³²P in the d5/2–s1/2–d3/2 shell model with a Gaussian force, spin 0

³²P is modelled as seven protons and nine neutrons outside an inert ¹⁶O core, in the finite basis of the orbits 0d5/2, 1s1/2 and 0d3/2 at ε = 0, 0.9 and 5.1 MeV. They interact only through the force v exp(−r₁₂²/(0.8 b)²), for oscillator orbitals of length b, with v = −48, −32, −8 and 20 MeV in triplet-even, singlet-even, triplet-odd and singlet-odd states. Bound E, the lowest of the 836 levels with spin I = 0.

Bounds are rounded outwards (lower ones down, upper ones up). Gaps come from the printed numbers, and each set of other percentages is rounded to sum to 100%, counting any unlisted rest.

Diagonal elements of the interaction V, in MeV:
d5/2–d5/2, J = 0…5: −1.98, −1.19, −0.71, −1.04, −0.40, −2.24
d5/2–s1/2, J = 2, 3: −0.57, −2.08 (T = 0) and −0.90, −0.17 (T = 1)
d5/2–d3/2, J = 1…4: −3.43, −1.78, −0.85, −2.24 (T = 0) and −0.29, −0.46, −0.12, −1.22 (T = 1)
s1/2–s1/2, J = 0, 1: −1.65, −2.47
s1/2–d3/2, J = 1, 2: −2.08, −1.08 (T = 0) and −0.17, −0.66 (T = 1)
d3/2–d3/2, J = 0…3: −1.42, −1.11, −0.43, −1.82
Between J = 0 pairs in d5/2, s1/2, d3/2, V ≈ [−1.98, −0.61, −1.38; −0.61, −1.65, −0.49; −1.38, −0.49, −1.42].

Average over all determinants of protons (d5/2)⁶ (s1/2)¹, neutrons (d5/2)⁶ (s1/2)² (d3/2)¹. Pair counts times means of the unrounded V, isospin 0 then 1, are 21·(−1.689) + 45·(−0.606) for d5/2–d5/2, 9·(−1.454) + 27·(−0.476) for d5/2–s1/2, 3·(−1.886) + 9·(−0.625) for d5/2–d3/2, 1.5·(−2.470) + 1.5·(−1.646) for s1/2–s1/2 and 0.5·(−1.454) + 2.5·(−0.476) for s1/2–d3/2. With Σε = 7.8, this centroid, taken without regard to spin, is −100.25.

H is the sum over 120 pairs of V + (ε₁ + ε₂)/15, whose lowest eigenvalues, with their (J, T), are at least −4.939 (1, 0), −3.235 (0, 1), −3.004 (3, 0), −2.801 (2, 0), −2.668 (1, 0), −2.241 (5, 0) and −1.901 (4, 0). So E ≥ 120·(−4.939) ≥ −592.68. By Yang's bound one pair state holds at most 16·10/(2·24) = 10/3 pairs, so filling the multiplets gives E ≥ 10·(−4.939) + 10·(−3.235) + (70/3)·(−3.004) + (50/3)·(−2.801) + 10·(−2.668) + (110/3)·(−2.241) + (40/3)·(−1.901) ≥ −332.72.

Minimizing ⟨H⟩ over two-body density matrices that obey necessary conditions gives a lower bound. Coupled to good angular momentum, the matrix has 63 entries, with ⟨I²⟩ = 0 and ⟨T²⟩ ≥ 2. D, Q and G require ⟨O†O⟩ ≥ 0 for O = aa, a†a† and a†a, and T1 and T2 require ⟨O†O + OO†⟩ ≥ 0 for a†a†a† and a†a†a, in blocks labelled by the rank and isospin of O. Where a row's optimum clearly violates a block not yet imposed, one is named. The last row gives up isospin averaging, to fix exactly Z = 7 valence protons.
conditions | blocks, largest size | E ≥ | gap | violated eigenvalue | time
D | 10, 5 | −320.36 | 10332% | G(2, 0): −6.3 | 20 ms
DQ | 20, 5 | −143.31 | 1941% | G(2, 0): −1.2 | 30 ms
DG | 22, 8 | −112.10 | 462% | Q(3, 0): −0.18 | 80 ms
DQG | 32, 8 | −109.04 | 317% | T2(3/2, 1/2): −0.13 | 80 ms
+T1 | 45, 22 | −108.90 | 310% | T2(3/2, 1/2): −0.089 | 0.2 s
+T2 | 60, 66 | −106.97 | 218% | – | 1 s
+sharp Z | 64, 130 | −106.21 | 182% | – | 19 s
From above, diagonalization (20,564 states, 11 s) gives −102.36. So −106.21 ≤ E ≤ −102.36 MeV, with the lower bound from the +sharp Z row, whose own certificate isn't printed. Gaps to that upper bound are shares of 2.11 MeV, the trial state's gain below the centroid.

In the trial state, the DQG certificate's squares make up its gap of 6.68 MeV (G 77%, Q 23%, D under 1%). Of its 12 G blocks, these matter most. Listed, from unrounded values, are the lowest eigenvalue at the DQ optimum, the MeV lost if the block is dropped, its squares' value in the trial state, and the main transitions in its leading square (where that is well determined).
block | eigenvalue | loss | value | transitions
(1, 0) | −1.17 | 4.4 | 0.38 | –
(1, 1) | −0.41 | 3.6 | 1.91 | 53% d3/2→d5/2, 20% d5/2→d5/2, 13% s1/2→s1/2
(2, 0) | −1.23 | 1.5 | 0.85 | 55% d3/2→s1/2, 16% s1/2→d5/2, 11% d3/2→d5/2
(3, 0) | −0.85 | 1.2 | 1.04 | 55% d3/2→d5/2, 21% d3/2→d3/2, 19% d5/2→d5/2
(2, 1) | −0.37 | 0.74 | 0.82 | 30% d3/2→d5/2, 23% s1/2→d5/2, 21% d3/2→s1/2
(4, 0) | 0.06 | 0.021 | 0.11 | 85% d3/2→d5/2, 14% d5/2→d3/2

The orbits' occupations (uncertified), and the number of pairs in the fullest J = 0 isotriplet:
optimum | d5/2 | s1/2 | d3/2 | pairs
DQ | 8.79 | 2.90 | 4.31 | 7.82
DQG | 10.49 | 3.41 | 2.10 | 3.11
+T1 | 10.36 | 3.41 | 2.23 | 2.99
+T2 | 10.72 | 3.56 | 1.72 | 2.96
diagonalization | 10.11 | 3.28 | 2.61 | 2.79

With ⟨H⟩ ≤ −102.35 (just above the upper bound) added, the last rung proves that the lowest state has, on average, 8.52 to 11.81 nucleons in d5/2, 1.43 to 4.00 in s1/2 and 1.19 to 4.21 in d3/2. So d5/2 holds at least 0.19 fewer than the 12 of simple filling.